Stability against breakup of charges (+3, −2, −2, +2) of masses (5, 1.5, 1.5, 1) in a plane

Four point charges move in a continuous plane, with H = Σ pᵢ²/2mᵢ + Σᵢ<ⱼ qᵢqⱼ/rᵢⱼ and ħ = 1. Particles 1 to 4 have charges +3, −2, −2, +2 and masses 5, 1.5, 1.5, 1. E is the bottom of the spectrum, at zero total momentum, with identical particles symmetric in space. Labels such as 12 name groups of particles. Is there a bound state, and by how much?

All bounds are rounded outwards (lower ones down, upper ones up), with T and the required −V rounded up. Percentages come from the printed numbers and, except the first trial function's, are rounded down.

By the HVZ theorem the continuum starts at the lowest breakup into two fragments. A trial energy proves binding only against lower bounds on those. A fragment with no attraction counts as 0, and a pair with attraction −g/r and ν = 1/mᵢ + 1/mⱼ has −2g²/ν. Triples are bounded below by a verified local energy (Barta) or by their pairs. Upper bounds come from Gaussians or from their own breakups. Rounded outwards:
12, 13: g = 6, ν = 13/15, energy [−83.077, −83.076]
24, 34: g = 4, ν = 5/3, energy −19.2
123: [−112.047, −111.510], at least 34% below its pair 12
124, 134: [−83.199, −83.076], not shown to be below its pair 12
234: [−21.862, −21.699], at least 13% below its pair 24

The breakups, up to symmetry, are:
fragments | their charges | energy
123 + 4 | −1, +2 | [−112.047, −111.510]
12 + 34 | +1, 0 | [−102.277, −102.276]
124 + 3 | +3, −2 | [−83.199, −83.076]
234 + 1 | −2, +3 | [−21.862, −21.699]
14 + 23 | +5, −4 | 0
The lowest is 123 + 4. If the lowest breakup has oppositely charged fragments, their 1/r tail binds them. So it's enough to get below the breakups whose fragments aren't oppositely charged, which lie at or above −102.277 (12 + 34). The fragments 123 + 4 already do, so the system is bound whatever a trial function gives.

A first trial function is exp(−Σ aᵢⱼrᵢⱼ²), with a₁₂ = a₁₃ = 44, a₂₄ = a₃₄ = 1.5 and the rest zero. Its kinetic energy is Σaν ≈ (2 × 44 × 13/15 + 2 × 1.5 × 5/3) ≈ 81.3. Each ⟨1/r⟩ is √(2π/Ω), where Ω is the pair's resistance in a network of conductances aᵢⱼ: Ω₁₂ = Ω₁₃ = 0.02235, Ω₁₄ = 0.3447, Ω₂₃ = 0.04396, Ω₂₄ = Ω₃₄ = 0.3443. The potential energy is −12 × 16.77 + 6 × 4.269 + 4 × 11.96 − 8 × 4.272 ≈ −162.0. The total, about −80.7, is 28% short of −112.047.

Sums of such Gaussians, symmetrized and with every aᵢⱼ locally optimized as a random search adds terms, under a growing cap on their widths, give in ball arithmetic the upper bounds U. Margins are relative, and rounded down.
Gaussians | U | margin below −112.047 | below −111.510 (no proof) | seconds
1 | −95.2 | −15.1% | −14.7% | 0.02
3 | −113.1 | 0.939% | 1.42% | 0.09
8 | −117.8 | 5.13% | 5.64% | 0.3
20 | −119.753 | 6.87% | 7.39% | 1
60 | −120.131 | 7.21% | 7.73% | 3.6
200 | −120.162 | 7.24% | 7.75% | 16

U first passes −112.047 with three Gaussians. The system is bound, by at least 8.11. A separate splitting of H into triples gives E ≥ −129.04, so the binding energy is at most 17.6.

In the last trial state (⟨1/r⟩ is rounded so as to raise the energy, and ⟨r⟩ is uncertified):
pairs | qᵢqⱼ | ⟨1/r⟩ | ⟨r⟩ | ⟨r⟩ of the pair alone
12, 13 | −6 | 21.902 | 0.101 | 0.0722
14 | +6 | 5.5396 | 0.288 | –
23 | +4 | 10.794 | 0.152 | –
24, 34 | −4 | 6.7385 | 0.281 | 0.208
Its potential energy is thus V ≤ −240.31, and its kinetic energy is found to be T ≤ 125.01/m₁ + 65.278/m₂ + 65.278/m₃ + 8.1249/m₄. For other masses the same state, best dilated, gives E ≤ −V²/(4T). That proves binding if it's below each breakup whose fragments don't have opposite charges, since a 1/r tail binds any that do. For example:
change | T | E ≤ | those breakups ≥ | verdict
m₁ × 0.8 | 126.42 | −114.20 | −97.75 (12 + 34) | bound
m₁ × 1.25 | 115.17 | −125.35 | −106.30 (12 + 34) | bound
m₂ × 0.8 | 131.05 | −110.16 | −100.54 (13 + 24) | bound
m₂ × 1.25 | 111.47 | −129.51 | −117.39 (12 + 34) | bound
m₄ × 0.8 | 122.20 | −118.14 | −99.78 (12 + 34) | bound
m₄ × 1.25 | 118.54 | −121.79 | −104.90 (12 + 34) | bound
m₂ and m₃ × 0.8 | 141.93 | −101.72 | −87.14 (12 + 34) | bound
m₂ and m₃ × 1.25 | 102.76 | −140.49 | −119.06 (12 + 34) | bound
At the original masses it's enough that −V ≥ 232.08 > √(4 × 120.17 × 112.047). The repulsions add up to at most 76.42 and can only raise thresholds, so they could all be 10% stronger.